Proving the ground-state spin of a star with 6 arms as a site energy varies

The seven sites have one orbital each, and the six bonds are 1–2, 1–3, 1–4, 1–5, 1–6 and 1–7. The Hamiltonian is H = −t Σ hᵢⱼ + U Σ nᵢ↑nᵢ↓, where hᵢⱼ = Σσ (c†ᵢσ cⱼσ + h.c.) hops along a bond. Here t = 1 and U = 4, so energies are in units of t.

Let H(λ) be this Hamiltonian with the energy of site 2 lowered by λ. E(S) is the finite model's lowest energy with seven electrons and total spin S. Which spin is lowest at each point of 2 ≤ λ ≤ 5?

Lower bounds are rounded down, intervals where the spin is proved are rounded inwards, and those that contain a crossing outwards. Percentages come from the printed intervals.

Values on a grid prove nothing in between, but each E is a minimum of functions linear in λ, and so is concave. It therefore lies above the chord through any two lower bounds, between their points, and below the straight line ⟨H(λ)⟩ of any one trial state, whose slope is that state's occupation of the shifted sites, with a minus sign. The lower bounds below come from verified Cholesky factorizations (the numbers of multiplets are 784 for S = 1/2 and 48 for S = 5/2; 1.6 s in all), and the lines from the lowest state at each point, rounded upwards.

λ | E(1/2) ≥ | line above E(1/2) | E(5/2) ≥ | line above E(5/2) | other spins ≥
2 | −4.3896 | −1.7804 − 1.3045λ | −4.7748 | −2.5801 − 1.0972λ | −4.5705
3 | −5.8582 | −0.9668 − 1.6304λ | −5.9280 | −2.2482 − 1.2265λ | −5.8713
3.18 | −6.1562 | −0.8163 − 1.6791λ | −6.1519 | −2.1365 − 1.2626λ | −6.1410
3.4 | −6.5314 | −0.6479 − 1.7303λ | −6.4352 | −1.9706 − 1.313λ | −6.4868
4 | −7.6018 | −0.2866 − 1.8287λ | −7.2708 | −1.3621 − 1.4771λ | −7.5057
5 | −9.4768 | 0.0702 − 1.9093λ | −8.8823 | −0.2419 − 1.728λ | −9.3493

The lines above E(1/2) from λ = 4 and 5 meet at λ ≈ 4.4268, at a height of −8.3819. The nearest rival chord, under the other spins, is at −8.2925 there and clears both ends too, so S = 1/2 on that whole interval. Between λ = 3 and 3.18, the chord under E(1/2) minus the line −2.2482 − 1.2265λ above E(5/2) goes from 0.0695 to −0.00773, which gives S = 5/2 from 3 up to 3.161. Between λ = 3.18 and 3, the chord under E(5/2) minus the line −0.8163 − 1.6791λ above E(1/2) goes from 0.003938 to −0.0744, which gives S = 1/2 from 3.18 down to 3.171. The points were chosen one at a time, each near the middle of a long stretch that was still open. Using every interval's chords and the lines from its two ends, they decide this much:

point added | proved | share of the range left open
2 and 5 | S = 5/2 on (2, 2.41); S = 1/2 on (4.6, 5) | 73%
4 | S = 5/2 on (2, 2.55); S = 1/2 on (3.74, 5) | 40%
3 | S = 5/2 on (2, 3.13); S = 1/2 on (3.51, 5) | 13%
3.4 | S = 5/2 on (2, 3.152); S = 1/2 on (3.193, 5) | 1.4%
3.18 | S = 5/2 on (2, 3.168); S = 1/2 on (3.171, 5) | 0.10%

The sextet and the doublet cross somewhere in 3.168 ≤ λ ≤ 3.171. At λ = 3.18 their lines' slopes are −1.2626 and −1.6791, so raising λ favours the doublet.